Energy bounds for the spin-½ XXZ chain with bonds from the substitution A → AAB, B → BBA

An infinite chain has spins Sₙ of length ½ (ħ = 1). A bond of type A adds −(SˣₙSˣₙ₊₁ + SʸₙSʸₙ₊₁) − 0.5 SᶻₙSᶻₙ₊₁ to H, and one of type B adds SˣₙSˣₙ₊₁ + SʸₙSʸₙ₊₁ + 0.5 SᶻₙSᶻₙ₊₁. The letters are those of the infinite word that A → AAB, B → BBA generates. Bound the ground-state energy per site, e.

Bounds are rounded outwards (lower ones down, upper ones up). Gaps come from the printed bounds.

The word begins AABAABBBAAABAABBBABBABBA. The letter counts transform by [[2, 1], [1, 2]], with leading eigenvalue 3, so A and B have frequencies 1/2 and 1/2. Counting longer words in the substituted ones gives theirs likewise. Share each term equally among the windows of three spins that hold it. H is the sum of the windows' operators, so e is at least the mean of their lowest levels.

bonds | frequency | operator | lowest level
AA | 1/4 | −0.5 (Sˣ₁Sˣ₂ + Sʸ₁Sʸ₂) − 0.25 Sᶻ₁Sᶻ₂ − 0.5 (Sˣ₂Sˣ₃ + Sʸ₂Sʸ₃) − 0.25 Sᶻ₂Sᶻ₃ | (1 − √33)/16 ≈ −0.29654
AB | 1/4 | −0.5 (Sˣ₁Sˣ₂ + Sʸ₁Sʸ₂) − 0.25 Sᶻ₁Sᶻ₂ + 0.5 (Sˣ₂Sˣ₃ + Sʸ₂Sʸ₃) + 0.25 Sᶻ₂Sᶻ₃ | −0.375
BA | 1/4 | 0.5 (Sˣ₁Sˣ₂ + Sʸ₁Sʸ₂) + 0.25 Sᶻ₁Sᶻ₂ − 0.5 (Sˣ₂Sˣ₃ + Sʸ₂Sʸ₃) − 0.25 Sᶻ₂Sᶻ₃ | −0.375
BB | 1/4 | 0.5 (Sˣ₁Sˣ₂ + Sʸ₁Sʸ₂) + 0.25 Sᶻ₁Sᶻ₂ + 0.5 (Sˣ₂Sˣ₃ + Sʸ₂Sʸ₃) + 0.25 Sᶻ₂Sᶻ₃ | −(1 + √33)/16 ≈ −0.42154

So e ≥ −0.3671.

From above, cut the chain into blocks in symmetrized ground states, so that cut bonds average to zero. For example, open blocks have ground energies −0.375 for A, −0.625 for B, −0.910 for AAA, −1.102 for AAB, −1.001 for ABA, −1.152 for ABB, −1.325 for BAB and −1.356 for BBB. Optimized cuts give e ≤ −0.254 for blocks of up to 2 spins, −0.289 for 4, −0.302 for 6, −0.308 for 8, −0.312 for 10, −0.315 for 12 and −0.317 for 14. With up to six, the main blocks are BBABB (17% of the spins), BBAA (14%) and BAABA (11%). After 6 substitutions A and B become blocks of 729 and 729 spins that tile the chain with the frequencies of A and B. On them, matrix-product states of bond dimension 16 have energies of at most −238.64 and −238.59, so the mean energy over the mean length gives e ≤ −0.327.

In the optimized lower bounds below, each window may pass to the next any operator on their common spins, which can beat the shares printed above. A gap is the distance to −0.327, as a fraction of |e| ≈ 0.327.

spins | words | equal shares | gap | optimized | gap | time
3 | 4 | −0.3671 | 12% | −0.3671 | 12% | 0.1 s
4 | 8 | −0.378 | 16% | −0.359 | 9.8% | 0.6 s
5 | 12 | −0.353 | 8.0% | −0.341 | 4.3% | 2 s
6 | 16 | −0.357 | 9.2% | −0.338 | 3.4% | 6 s

Hence −0.338 ≤ e ≤ −0.327. The lower bound comes from the optimized windows of six spins in this table, by a separate certificate that is not printed.